Exact dimer ground states of a spin-(3/2, 3/2, ½) chain with one dimer and a lone spin per cell

Each cell n ∈ ℤ has spins aₙ, bₙ and cₙ of lengths 3/2, 3/2 and ½ (ħ = 1), in that order. With Tₙ = aₙ + bₙ,

H = D + λV, D = Σₙ 0.5 Tₙ², V = Σₙ [cₙ·Tₙ₊₁ + cₙ·Tₙ + 2 aₙ₊₁·Tₙ].

Singlets on these dimers have energy 0. Bracket the range −λ₋ ≤ λ ≤ λ₊ in which no state is lower.

Bounds are rounded outwards (lower ones down, upper ones up), but values after ≈ are rounded to the nearest. Percentages come from the printed bounds.

If C is a spin, or a sum of spins, outside a dimer of total spin T, and has length at most ℓ, then −r T²/2 ≤ C·T ≤ ℓ T²/2, with r = 1 for ℓ = ½ and ℓ + 1 otherwise, the triplet being the worst case. H ≥ 0 as long as each dimer's term in D pays for its terms in λV.

For λ > 0, the terms of V, grouped by dimer, obey (cₙ₋₁ + cₙ + aₙ₊₁)·Tₙ + aₙ₊₁·Tₙ ≥ −(7/2 + 5/2) Tₙ²/2, so λ₊ ≥ 1/6. H is also the sum of the translates of

0.5 T₂² + λ[c₁·T₂ + c₂·T₂ + 2 a₃·T₂],

which on c₁…a₃ first turns negative at |λ| = 0.2000 for total spin ½, 0.1742 for 3/2, 0.5583 for 5/2 and 1.1852 for 7/2 (and no sooner for any other), so λ₊ ≥ 0.174.

Any state with ⟨λV⟩ < 0 wins once |λ| > ⟨D⟩/|⟨V⟩|. Trial states that gained little or nothing are left out. As a product state that repeats every two cells, couple a₁ + c₁ (spin 2) with b₁ to total spin ½, pointing up, so that ⟨a₁·b₁⟩ = −27/8, ⟨b₁·c₁⟩ = −9/8, ⟨aᶻ₁⟩ = 3/4, ⟨cᶻ₁⟩ = 1/4 and ⟨bᶻ₁⟩ = −1/2; likewise a₂ + c₂ with b₂, pointing down. Per cell this has ⟨D⟩ = 3/8 and ⟨V⟩ = −13/16, so λ₊ ≤ 6/13 ≈ 0.4615. The best state of a finite run, with singlets and unpolarized lone spins elsewhere, gives λ₊ ≤ 0.2990 on a₁…b₂ (total spin ½), 0.2514 on c₁…b₃ (0) and 0.2493 on c₁…c₃ (½). Matrix-product states of bond dimension χ give λ₊ ≤ 0.5616/2.3821 ≤ 0.2358 (χ = 8), 0.5063/2.2230 ≤ 0.2278 (χ = 16) and 0.5002/2.2074 ≤ 0.2267 (χ = 32). Sharing each term among its copies in a cluster, equally or optimally, gives these lower bounds on λ₊:

best cluster tried of each length | equal shares | optimized | short of 0.2267 by | time
c₁…a₃ | 0.174 | 0.174 | 23% | 0.04 s
b₁…a₃ | 0.174 | 0.174 | 23% | 0.06 s
a₁…a₃ | 0.156 | 0.205 | 9.6% | 0.8 s
c₁…a₄ | 0.174 | 0.205 | 9.6% | 4 s

So 0.205 ≤ λ₊ ≤ 0.2267. The lower bound comes from the row a₁…a₃, and the upper from the state with χ = 32, by separate certificates that are not printed.

For λ < 0, the terms of −V, grouped by dimer, obey −(cₙ₋₁ + cₙ + aₙ₊₁)·Tₙ − aₙ₊₁·Tₙ ≥ −(5/2 + 3/2) Tₙ²/2, so λ₋ ≥ 1/4. H is also the sum of the translates of

0.43 T₁² + 0.07 T₂² + λ[c₁·T₂ + c₁·T₁ + 2 a₂·T₁],

which on a₁…b₂ first turns negative at |λ| = 0.2677 for total spin 3/2, 0.2741 for 5/2, 0.2996 for 7/2 and 0.3400 for 9/2 (and no sooner for any other), so λ₋ ≥ 0.267.

As a product state that repeats every cell, point a₁, b₁, c₁ up. Per cell this has ⟨D⟩ = 6 and ⟨V⟩ = 12, so λ₋ ≤ 1/2. Finite runs give λ₋ ≤ 0.4063 on a₁…b₂ (total spin 3/2), 0.3551 on c₁…b₃ (2) and 0.3465 on c₁…c₃ (5/2). Matrix-product states give λ₋ ≤ 1.4183/4.2519 ≤ 0.3336 (χ = 4), 0.7907/2.6310 ≤ 0.3006 (χ = 8), 0.7167/2.4153 ≤ 0.2968 (χ = 16) and 0.7017/2.3696 ≤ 0.2962 (χ = 32). The shares printed above for a₁…b₂ are rounded, so its optimized bound below is higher. Clusters give these lower bounds on λ₋:

best cluster tried of each length | equal shares | optimized | short of 0.2962 by | time
a₁…b₂ | 0.203 | 0.268 | 9.5% | 0.05 s
a₁…c₂ | 0.213 | 0.268 | 9.5% | 0.1 s
a₁…a₃ | 0.222 | 0.272 | 8.2% | 0.6 s
c₁…a₄ | 0.2499 | 0.272 | 8.2% | 4 s

So 0.272 ≤ λ₋ ≤ 0.2962. The lower bound comes from the row a₁…a₃, and the upper from the state with χ = 32, by separate certificates that are not printed.